Frustrating spins 1/2 and 1 on a 7-site fragment of the face-centred cubic lattice

Sites 1, 2, 3, 5 have spin s = 1/2; sites 4, 6, 7 have spin s = 1. H = Σ J Sᵢ·Sⱼ over 12 bonds:
J = 1 on 1–2, 1–4, 2–3, 2–5, 3–7, 5–6
J = x on 2–4, 2–6, 2–7, 4–6, 4–7, 6–7
As x rises from 0, bound the first point x* at which the ground state's total spin changes.

Bounds are rounded outwards (lower ones down, upper ones up), and the intercepts and slopes of the states' lines are rounded up. Percentages come from the printed bounds.

Write H = A + xB. For x ≤ 0, Lieb–Mattis applies to the sublattices {1,3,5} and {2,4,6,7}, of spins 3×1/2 = 3/2 and 1/2 + 3×1 = 7/2, so S = 2. Let E be the lowest energy with S = 2, and F that of the other 5 sectors. Certified diagonalization (<0.1 s) gives, at x = 0:
S | multiplets | energy ≥ | slope ⟨B⟩ ≤
0 | 13 | −3.118 | −2.208
1 | 30 | −3.469 | −0.124
2 | 29 | −3.635 | 3.382
3 | 17 | −1.991 | 4.014
4 | 6 | −0.251 | 3.667
5 | 1 | 2.249 | 4.501

Split B into solvable pieces, with S(…) summing spins:
  0.5 S(2,4,6,7)² ≥ 0.5×(1/2)×(3/2) = 0.375
Subtract the squares' s(s+1) terms, 0.5×0.75 + 1.5×2 = 3.375. So B ≥ 0.375 − 3.375 = −3. By Weyl, F ≥ −3.469 − 3x while E's state at x = 0 gives E ≤ −3.634 + 3.382x, so x* ≥ 0.165/6.382 ≥ 0.0258.

E and F are concave, so they lie above their chords and below their states' lines ⟨A⟩ + x⟨B⟩. The spin holds while one of E's lines is under F's chords, and has changed once one of F's lines is under E's chords. A coarse scan first finds the spin changed at x = 0.5, so start there.
x = 0.5: E ≥ −2.659 with line −2.643 − 0.029x, and F ≥ −4.281 (S = 0) with line −3.061 − 2.439x.
  −3.634 + 3.382x minus F's chord is −0.165 at 0 and 2.338 at 0.5, so x* ≥ 0.5×0.165/2.503 ≥ 0.032.
  S = 1's line from x = 0, −3.468 − 0.124x, minus E's chord is 0.167 at 0 and −0.871 at 0.5, so x* ≤ 0.5×0.167/1.038 ≤ 0.081.
x = 0.05: E ≥ −3.47 with line −3.63 + 3.213x, and F ≥ −3.478 (S = 1) with line −3.466 − 0.216x.
  −3.63 + 3.213x minus F's chord is −0.161 at 0 and 0.00865 at 0.05, so x* ≥ 0.05×0.161/0.16965 ≥ 0.04745.
  −3.466 − 0.216x minus E's chord is 0.169 at 0 and −0.0068 at 0.05, so x* ≤ 0.05×0.169/0.1758 ≤ 0.04807.
x = 0.0478: E ≥ −3.4771 with line −3.6309 + 3.2206x, and F ≥ −3.477 (S = 1) with line −3.4667 − 0.2127x.
  −3.6309 + 3.2206x minus F's chord is −0.1619 at 0 and 0.00004468 at 0.0478, so x* ≥ 0.0478×0.1619/0.16194468 ≥ 0.04778.
  −3.4667 − 0.2127x minus E's chord is 0.00023294 at 0.0478 and −0.007335 at 0.05, so x* ≤ 0.0478 + 0.0022×0.00023294/0.00756794 ≤ 0.04787.

So 0.04778 ≤ x* ≤ 0.04787. The width is 0.19% of the lower end, and Weyl's bound reached 54% of that end. To first order in x, S = 1 would cross at (−3.469 + 3.635)/(3.382 + 0.124) ≈ 0.0473. Classical spins start to cant near 0.0476. Further diagonalization finds a ground state with S = 1 at x = 0.048; S = 0 at x = 0.5, 1, 1.5, 2, 3, 5 and 10.